The Jordan–Wigner solution of the XY model on a square

Each site has a spin ½ with Pauli matrices X, Y, Z, and a string is a product of these. Enclose the lowest eigenvalue E₀ of
  (a) H = −X₁X₂ − 2X₂X₃ − X₃X₄ − 2X₁X₄ − 3Y₁Y₂ − 3Y₂Y₃ − 3Y₃Y₄ + Y₁Y₄
  (b) H = −X₁X₂ − 3X₂X₃ − 2X₃X₄ − X₁X₄ + Y₁Y₂ − 3Y₂Y₃ − 3Y₃Y₄ − 3Y₁Y₄

Bounds, including intermediate ones, are rounded outwards (lower ones down, upper ones up). Percentages come from the rounded numbers as printed.

(a) Let aⱼ = Z₁⋯Zⱼ₋₁Xⱼ and bⱼ = Z₁⋯Zⱼ₋₁Yⱼ, which all anticommute and square to 1. The parity Π = Z₁Z₂Z₃Z₄ commutes with H. Then X₁X₂ = ia₂b₁, X₂X₃ = ia₃b₂, X₃X₄ = ia₄b₃, X₁X₄ = −ia₁b₄Π, Y₁Y₂ = ia₁b₂, Y₂Y₃ = ia₂b₃, Y₃Y₄ = ia₃b₄, Y₁Y₄ = −ia₄b₁Π. So H = Σ Mⱼₖ iaⱼbₖ in each sector. Rotating the a's and the b's separately makes M diagonal, so the levels are Σ ±ε over its singular values ε. The level −Σε has Π = sign det M, and each change of a sign flips Π.

For Π = 1, M = [[0, −3, 0, 2], [−1, 0, −3, 0], [0, −2, 0, −3], [−1, 0, −1, 0]] and MMᵀ = [[13, 0, 0, 0], [0, 10, 0, 4], [0, 0, 13, 0], [0, 4, 0, 2]], with characteristic polynomial x⁴ − 38x³ + 485x² − 2132x + 676 = (x − 13)²(x² − 12x + 4). Its roots x = ε² give
  ε² = 13, so ε = √13, twice
  ε² = 6 − 4√2, so 0.585 < ε < 0.586
  ε² = 6 + 4√2, so 3.414 < ε < 3.415
As det M = −26, the lowest mode must be excited. The lowest level is at least −3.415 − √13 − √13 + 0.585 = −283/100 − 2√13 ≥ −10.042 and at most −10.039.

For Π = −1, M = [[0, −3, 0, −2], [−1, 0, −3, 0], [0, −2, 0, −3], [1, 0, −1, 0]] and MMᵀ = [[13, 0, 12, 0], [0, 10, 0, 2], [12, 0, 13, 0], [0, 2, 0, 2]], with characteristic polynomial x⁴ − 38x³ + 353x² − 716x + 400 = (x − 25)(x − 1)(x² − 12x + 16). Its roots x = ε² give
  ε² = 25, so ε = 5
  ε² = 1, so ε = 1
  ε² = 6 − 2√5, so 1.236 < ε < 1.237
  ε² = 6 + 2√5, so 3.236 < ε < 3.237
As det M = 20, the lowest mode must be excited. The lowest level is at least −1.237 − 3.237 − 5 + 1 = −8.474 and at most −8.472.

So −10.042 ≤ E₀ ≤ −10.039, and the ground state has Π = 1. The term-by-term bound, −16, is 59% deeper than this lower bound.

(b) For Π = 1, M = [[0, 1, 0, 1], [−1, 0, −3, 0], [0, −3, 0, −3], [3, 0, −2, 0]] and MMᵀ = [[2, 0, −6, 0], [0, 10, 0, 3], [−6, 0, 18, 0], [0, 3, 0, 13]], with characteristic polynomial x⁴ − 43x³ + 581x² − 2420x = x(x − 20)(x² − 23x + 121). Its roots x = ε² give
  ε² = 20, so ε = 2√5
  ε² = 0, so ε = 0
  ε² = 23/2 − 3√5/2, so 2.854 < ε < 2.855
  ε² = 23/2 + 3√5/2, so 3.854 < ε < 3.855
As det M = 0, a zero mode fixes the parity at no cost. The lowest level is at least −2.855 − 3.855 − 2√5 = −671/100 − 2√5 ≥ −11.183 and at most −11.180.

For Π = −1, M = [[0, 1, 0, −1], [−1, 0, −3, 0], [0, −3, 0, −3], [−3, 0, −2, 0]] and MMᵀ = [[2, 0, 0, 0], [0, 10, 0, 9], [0, 0, 18, 0], [0, 9, 0, 13]], with characteristic polynomial x⁴ − 43x³ + 545x² − 1808x + 1764 = (x − 18)(x − 2)(x² − 23x + 49). Its roots x = ε² give
  ε² = 18, so ε = 3√2
  ε² = 2, so ε = √2
  ε² = 23/2 − 3√37/2, so 1.541 < ε < 1.542
  ε² = 23/2 + 3√37/2, so 4.541 < ε < 4.542
As det M = 42, the lowest mode must be excited. The lowest level is at least −1.542 − 3√2 − 4.542 + √2 = −1521/250 − 2√2 ≥ −8.913 and at most −8.910.

So −11.183 ≤ E₀ ≤ −11.180, and the ground state has Π = 1. The term-by-term bound, −17, is 52% deeper than this lower bound.